Frustrating spins 1/2 on a tube of 3 stacked triangles

All 9 sites have spin s = 1/2. H = Σ J Sᵢ·Sⱼ over 15 bonds:
J = 3 on 4–5, 5–6
J = 1 on 1–3, 2–3, 2–5, 3–6, 5–8, 6–9, 7–9, 8–9
J = x on 1–2, 1–4, 4–6, 4–7, 7–8
As x rises from 0, bound the first point x* at which the ground state's total spin changes.

Bounds are rounded outwards (lower ones down, upper ones up), and the intercepts and slopes of the states' lines are rounded up. Percentages come from the printed bounds.

Write H = A + xB. For x ≤ 0, Lieb–Mattis applies to the sublattices {1,2,4,6,7,8} and {3,5,9}, of spins 6×1/2 = 3 and 3×1/2 = 3/2, so S = 3/2. Let E be the lowest energy with S = 3/2, and F that of the other 4 sectors. Certified diagonalization (<0.1 s) gives, at x = 0:
S | multiplets | energy ≥ | slope ⟨B⟩ ≤
1/2 | 42 | −5.335 | 0.671
3/2 | 48 | −5.612 | 1.069
5/2 | 27 | −3.942 | 1.112
7/2 | 8 | −1.983 | 1.141
9/2 | 1 | 3.499 | 1.251

Split B into solvable pieces, with S(…) summing spins:
  S₁·S(2,4) ≥ −(1/2)×(1 + 1) = −1; likewise S₇·S(4,8)
  S₄·S₆ ≥ −(1/2)×(1/2 + 1) = −0.75
So B ≥ −2×1 − 0.75 = −2.75. By Weyl, F ≥ −5.335 − 2.75x while E's state at x = 0 gives E ≤ −5.611 + 1.069x, so x* ≥ 0.276/3.819 ≥ 0.0722.

E and F are concave, so they lie above their chords and below their states' lines ⟨A⟩ + x⟨B⟩. The spin holds while one of E's lines is under F's chords, and has changed once one of F's lines is under E's chords. A coarse scan first finds the spin changed at x = 0.5, so start there.
x = 0.5: E ≥ −5.095 with line −5.588 + 0.988x, and F ≥ −5.269 (S = 1/2) with line −4.945 − 0.645x.
  −5.588 + 0.988x minus F's chord is −0.253 at 0 and 0.175 at 0.5, so x* ≥ 0.5×0.253/0.428 ≥ 0.29.
  −4.945 − 0.645x minus E's chord is 0.667 at 0 and −0.1725 at 0.5, so x* ≤ 0.5×0.667/0.8395 ≤ 0.40.
x = 0.35: E ≥ −5.246 with line −5.602 + 1.02x, and F ≥ −5.177 (S = 1/2) with line −4.976 − 0.571x.
  [0, 0.35] is safe: at worst, at 0.35, −5.245 < −5.177.
  −5.602 + 1.02x minus F's chord is −0.068 at 0.35 and 0.177 at 0.5, so x* ≥ 0.35 + 0.15×0.068/0.245 ≥ 0.3916.
  −4.976 − 0.571x minus E's chord is 0.07015 at 0.35 and −0.1665 at 0.5, so x* ≤ 0.35 + 0.15×0.07015/0.23665 ≤ 0.3945.
x = 0.396: E ≥ −5.1988 with line −5.5988 + 1.0103x, and F ≥ −5.2037 (S = 1/2) with line −4.9685 − 0.5937x.
  −5.5988 + 1.0103x minus F's chord is −0.068195 at 0.35 and 0.0049788 at 0.396, so x* ≥ 0.35 + 0.046×0.068195/0.0731738 ≥ 0.3928.
  −4.9685 − 0.5937x minus E's chord is 0.069705 at 0.35 and −0.0048052 at 0.396, so x* ≤ 0.35 + 0.046×0.069705/0.0745102 ≤ 0.3931.

So 0.3928 ≤ x* ≤ 0.3931. The width is 0.076% of the lower end, and Weyl's bound reached 18% of that end. To first order in x, S = 1/2 would cross at (−5.335 + 5.612)/(1.069 − 0.671) ≈ 0.696. Classical spins start to cant near 0.263. Further diagonalization finds a ground state with S = 1/2 at x = 0.394, 0.5, 1, 1.5, 2, 3, 5 and 10.